Thermal magnetization of the spin-½ transverse-field Ising antiferromagnet on the hyperkagome lattice at T = 6

The infinite hyperkagome lattice has sites A to F in each cell (x,y,z). The bonds are A–B(1,0,0), A–C, A–D, A–F(0,0,−1), B–C, B–E, B–F(−1,0,−1), C–D, C–E, D–E(0,−1,0), D–F, E–F(0,1,0) and their translates, where a bare letter means cell 0. Each site has Pauli matrices X, Y, Z, and H is the sum of XᵢXⱼ over bonds and −3 Zᵢ over sites. Bound ⟨Z₁⟩, where spin 1 is on A, in any equilibrium state at temperature T = 6 that has all of H's symmetries.

Bounds are rounded outwards (lower ones down, upper ones up), unless marked "about". Gaps come from the printed numbers.

In equilibrium no local operator a can lower the free energy, which gives the energy–entropy balance ⟨a†[H,a]⟩/T ≥ ⟨a†a⟩ ln(⟨a†a⟩/⟨aa†⟩). The right side is convex, and so at least its tangent (1 + t)⟨a†a⟩ − c⟨aa†⟩ whenever c ≥ eᵗ.

Number the nearby sites 2 = B(1,0,0), 3 = C, 4 = D, 5 = F(0,0,−1), 6 = C(1,0,0), 7 = E(1,0,0). Then [H, X₁] = −6iY₁ and [H, Z₁] = −2iY₁X₂ − 2iY₁X₃ − 2iY₁X₄ − 2iY₁X₅, and so on. Symmetry, with complex conjugation, reduces the averages needed below to m₁ = ⟨Z₁⟩ and m₂ = ⟨X₁X₂⟩. Each inequality is scaled to whole numbers.

For a lower bound:
a = X₂ + iY₂ has ⟨a†a⟩ = 2 − 2m₁, ⟨aa†⟩ = 2 + 2m₁ and ⟨a†[H,a]⟩ = −12 + 12m₁ − 8m₂, and with t = −1/2, c = 5/8 gives −21 + 51m₁ − 16m₂ ≥ 0.
The positive operator (1 + X₂X₅)(1 + X₁X₅) gives 1 + 3m₂ ≥ 0.
Added with weights 3, 16, these make −47 + 153m₁ ≥ 0. So m₁ ≥ 47/153, about 0.307.

For an upper bound:
a = X₂ − iY₂ has ⟨a†a⟩ = 2 + 2m₁, ⟨aa†⟩ = 2 − 2m₁ and ⟨a†[H,a]⟩ = 12 + 12m₁ − 8m₂, and with t = 1, c = 11/4 gives 21 − 45m₁ − 8m₂ ≥ 0.
The positive operator (1 + X₂X₅)(1 + X₁X₅) gives 1 + 3m₂ ≥ 0.
Added with weights 2, 5, these make 47 − 90m₁ − m₂ ≥ 0. As no m exceeds 1 in size, m₁ ≤ 8/15, about 0.533.

Imposing this for every a on k connected sites, at 12 equally spaced t up to ±1.375, with stationarity and positive density matrices on k + 1 sites, is a semidefinite program. Gaps are relative to the last interval's midpoint, 0.444.
k | shapes of k sites | unknown averages | m₁ ≥ | m₁ ≤ | gap | time
1 | 1 | 4 | 0.236 | 0.576 | 77% | 0.06 s
2 | 1 | 23 | 0.370 | 0.486 | 26% | 0.1 s
3 | 3 | 139 | 0.414 | 0.474 | 14% | 3 s

At k = 3, the range is [−0.957, 0.974] without the balance inequalities, [0.414, 0.941] with only the negative t, [0.293, 0.474] with only the positive t, and [0.404, 0.476] with four t up to ±1.125. Leaving out stationarity gives [0.404, 0.477]. At other temperatures, with the t spaced to suit, it is [0.121, 0.127] at T = 24, [0.233, 0.252] at T = 12, [0.642, 0.761] at T = 3 and [0.812, 0.941] at T = 3/2.